Local-energy lower bounds in the S sector of charges −2, −1, +5 with masses 4, 1, 12

Particles 1, 2 and 3 have charges −2, −1, +5 and masses 4, 1, 12, and move in continuous space. With ħ = 1,
H = p₁²/8 + p₂²/2 + p₃²/24 − 10/r₁ − 5/r₂ + 2/r₁₂,
where r₁ and r₂ are measured from particle 3 and p₃ = −p₁ − p₂.
The S sector has L = 0 and even parity. Its continuum starts at E∞ = −150, the 1s energy of the pair (1, 3), whose reduced mass is 3. Bound the bottom E₁ of its spectrum from below without knowing any higher level, with gaps relative to the binding energy B = E∞ − E₁.

Bounds and the final range are rounded outwards (lower ends down, upper ends up). Gaps come from the printed numbers.

Barta's inequality. Take φ = exp(−S), which needn't be normalizable. Writing ψ = φf gives ⟨H⟩ = ∫ |φ|² Σᵢ|∇ᵢf|²/(2mᵢ) + ⟨Hφ/φ⟩, so E₁ is at least the infimum of the local energy Hφ/φ = V + Σᵢ(ΔᵢS − |∇ᵢS|²)/(2mᵢ). The poles of the potential V cancel if S's slope in each distance is exactly that pair's reduced mass times its attraction, here 3 × 10, (12/13) × 5 and −0.8 × 2. That gives S₀ = 30r₁ + (60/13)r₂ − 1.6r₁₂ and, with θᵢ the angle at particle i,
Hφ/φ = −10604/65 + 12 cos θ₁ + (96/13) cos θ₂ − (150/13) cos θ₃.
This is least on a straight line, since a stationary triangle would need all three cosines' coefficients to share a strict sign. With particle 1, 2 or 3 in the middle it is −11654/65, −11054/65 or −8594/65, so E₁ ≥ −11654/65. Dropping the repulsion and p₃² gives −212.5, which is worse. From above, 111 Hylleraas terms give E₁ ≤ −154.2983, which sets the scale B ≈ 4.298.

Cubic corrections. Take S = S₀ + P/(ℓ² + r₁² + r₂²) with ℓ = 0.1, where the cubic P leaves those slopes unchanged wherever two particles meet. Hφ/φ is concave in P, so the best P solves a convex problem. Its terms were dropped one at a time, always the one least missed on a sample of triangles. The table admits them in the reverse order, and gives the best bound so far:
term added | E₁ ≥ | gap/B
r₂(r₁² − r₁₂²) | −11654/65 | 5.8
r₂² | −175.8 | 5.0
r₁³ | −167 | 3.0
[r₁r₂(r₁ + r₂ − r₁₂) + r₁₂(r₁² + r₂²)/2] | −161.16 | 1.6
r₂³ | −159.94 | 1.3
r₁₂³ | −158.65 | 1.0
r₁(r₂² − r₁₂²) | −157.74 | 0.80
r₁² | −156.53 | 0.52
r₁₂² | −155.94 | 0.38
r₁₂(r₁² − r₂²) | −155.94 | 0.38
With all the terms, ℓ = 0.06 gives −156.09, ℓ = 0.3 gives −158.07 and ℓ = 0.7 gives −161.62.

Certificates. Clearing denominators turns Hφ/φ − E into a polynomial of degree 11, and its Bernstein coefficients are checked to be nonnegative on boxes of size and shape that cover all triangles, however large. With P's coefficients rounded, which can cost a little,
P = 0.1r₂² − 3.2r₁³ − 1.6r₂(r₁² − r₁₂²) proves E₁ ≥ −167.2;
P = 0.059r₂² − 3.4r₁³ − 1.2r₂(r₁² − r₁₂²) + 0.7[r₁r₂(r₁ + r₂ − r₁₂) + r₁₂(r₁² + r₂²)/2] proves E₁ ≥ −161.3;
P = 0.254r₁² + 0.13r₂² − 2.99r₁³ − 1.56r₂³ − 0.687r₁₂³ − 0.923r₁(r₂² − r₁₂²) − 1.87r₂(r₁² − r₁₂²) + 1.6[r₁r₂(r₁ + r₂ − r₁₂) + r₁₂(r₁² + r₂²)/2] proves E₁ ≥ −156.55. On a few triangles, the local energy of S₀ compares as follows with that for the last P, whose three parts use the unrounded slopes:
r₁, r₂, r₁₂ | Hφ/φ for S₀ | S's three slopes | V | terms linear in S | quadratic term | Hφ/φ
0.03, 0.06, 0.03 | −179.3 | 30.4, 4.63, −1.10 | −350.0 | 377.6 | −181.6 | −154.0
0.03, 0.06, 0.06 | −156.6 | 30.4, 4.92, −0.904 | −383.33 | 406.68 | −165.33 | −141.98
0.03, 0.06, 0.09 | −132.2 | 30.5, 5.43, −0.965 | −394.4 | 425.1 | −145.4 | −114.7
0.03, 0.15, 0.12 | −179.3 | 30.2, 3.53, 0.0709 | −350.00 | 360.73 | −166.88 | −156.15
0.06, 0.03, 0.03 | −170.1 | 29.7, 4.85, −1.22 | −266.7 | 286.3 | −170.0 | −150.4
0.06, 0.3, 0.3 | −155.9 | 29.9, 2.93, 0.624 | −176.67 | 177.55 | −156.85 | −155.97
0.09, 0.12, 0.15 | −150.0 | 29.0, 4.41, −0.167 | −139.44 | 136.57 | −149.04 | −151.91
0.15, 0.06, 0.12 | −161.8 | 27.5, 5.11, −0.576 | −133.3 | 144.6 | −145.7 | −134.4

What holds the cubic bound down at ℓ = 0.1. The dual optimum (uncertified) is a distribution over the triangles where Hφ/φ is least. Each row merges nearby triangles and shows the heaviest:
weight | r₁, r₂, r₁₂
44% | infinitely large, as 0.01 : 1.00 : 1.00
43% | 0.050, 0.199, 0.223
6% | 0.020, 0.127, 0.107 (flat)
4% | 0.0493, 0.0535, 0.0042 (flat)
3% | infinitely large, as 1.00 : 1.00 : ≈ 0 (flat)
< 1% | all others

Higher degrees. Take S = S₀ + P/(ℓ² + r₁² + r₂²)ⁿ, with P of degree 2n + 1 and ℓ from a coarse scan:
n | coefficients | ℓ | E₁ ≥ | gap/B | seconds
1 | 10 | 0.1 | −155.94 | 0.38 | 1
2 | 40 | 0.08 | −154.459 | 0.037 | 9
3 | 98 | 0.08 | −154.3298 | 0.0073 | 60
So −154.3298 ≤ E₁ ≤ −154.2983. The binding energy lies between 4.2983 and 4.3298.